7 repelling beads joined by 10 springs

Classical beads a to g move in a plane. Each of the springs ab, ag, bc, bd, bg, cd, de, df, dg, ef has the energy r²/2, and each of the 21 pairs of beads adds −ln r, r being their distance. Springs can cross. Enclose the lowest energy E₀.

Bounds are rounded outwards (lower ones down, upper ones up), the best c down, and energies in other dimensions up. Unless stated otherwise, gaps come from the printed bounds.

For any w > 0, −ln r ≥ m(w) − wr²/2 with m = (1 + ln w)/2, and equality at w = 1/r². Giving each pair a weight w leaves Σ m(w) plus a quadratic form in the positions, with the matrix Ω = L − L(w), where L is the springs' graph Laplacian and L(w) that of the weights. So Ω ⪰ 0 proves E₀ ≥ Σ m(w).

Equal weights. The degrees are 2, 4, 2, 5, 2, 2, 3, and det(λ − L) = λ(λ − 3)(λ⁵ − 17λ⁴ + 106λ³ − 296λ² + 359λ − 147). Its lowest nonzero root, 0.83018, must cover the eigenvalue 7w of L(w), so w = 0.1185 (rounded down) and E₀ ≥ −11.90.

Paths. There are 10, 9, 2 pairs at graph distances D = 1, 2, 3. Try w = c/D². By Cauchy–Schwarz a pair's r² is at most D times the sum of r² along a shortest path, so it loads each spring there by c/D, shared equally among such paths. The loads, divided by c, are
de df dg: 1 + 3/2 + 1/3 = 2.8333
bd: 1 + (5/2)/2 + 1/3 = 2.5833
cd: 1 + (5/2)/2 = 2.25
ab: 1 + (3/2)/2 + 1/3 = 2.0833
bc: 1 + (3/2)/2 = 1.75
ag: 1 + (1/2)/2 + 1/3 = 1.5833
bg: 1 + (1/2)/2 = 1.25
ef: 1
Loads up to 1 keep Ω ⪰ 0, so c ≈ 0.3529. The unrounded c gives m ≈ −0.0207, −0.7139, −1.1193 and E₀ ≥ −8.88. Testing Ω directly allows c = 0.396, for −7.67.

Free weights. E is convex in the Gram matrix of the beads, so its minimum in 6 dimensions is easy to find, and its unrounded distances give the best w, here rounded down.
pairs | D | r | w | m | r in 2D
ab | 1 | 1.469 | 0.463 | 0.1150 | 1.47
ag | 1 | 1.213 | 0.68 | 0.3072 | 1.21
bc | 1 | 1.271 | 0.619 | 0.2602 | 1.27
bd | 1 | 1.600 | 0.39 | 0.0292 | 1.60
bg | 1 | 0.965 | 1.07 | 0.5338 | 0.96
cd | 1 | 1.452 | 0.474 | 0.1267 | 1.45
de df | 1 | 1.731 | 0.333 | −0.0498 | 1.73–1.74
dg | 1 | 1.816 | 0.303 | −0.0970 | 1.82
ef | 1 | 0.929 | 1.15 | 0.5699 | 0.92
ac | 2 | 2.694 | 0.137 | −0.4939 | 2.69
ad | 2 | 2.899 | 0.119 | −0.5643 | 2.90
be bf | 2 | 3.301 | 0.0917 | −0.6946 | 3.30–3.31
ce cf | 2 | 2.882 | 0.12 | −0.5601 | 2.72–3.05
cg | 2 | 2.139 | 0.218 | −0.2616 | 2.13
eg fg | 2 | 3.379 | 0.0875 | −0.7181 | 3.25–3.52
ae af | 3 | 4.534 | 0.0486 | −1.0121 | 4.44–4.64
Ω has the diagonal 0.504, 1.275, 0.312, 3.048, 0.169, 0.169, 0.554, and exact elimination finds only the positive pivots 0.504, 0.702, 0.196, 0.04, 0.01, 0.002. So E₀ ≥ −5.545. Weights of 14 digits (<0.01 s) give −5.526, and with the best of 150 descents in 2D,
−5.526 ≤ E₀ ≤ −5.513.

Relative to the spring energy, which the virial theorem fixes at 10.5, the gap is 61% with equal weights, 32% with paths, 21% with the best c and 0.12% with free weights. The relaxed optimum spans 3 dimensions (numerically), with Σx² = 17.6, 2.44, 0.431 along its principal axes. The trial has Σx² = 17.7, 2.83. Of the gap, from unrounded values, under 0.1% is the quadratic form Ω, and the tangents lose over 99.9%, led by the rows of ce (60.0%), eg (29.5%) and ae (8.6%). The best energies found in 1D (−4.390) and in 3D (−5.525) obey the same bound.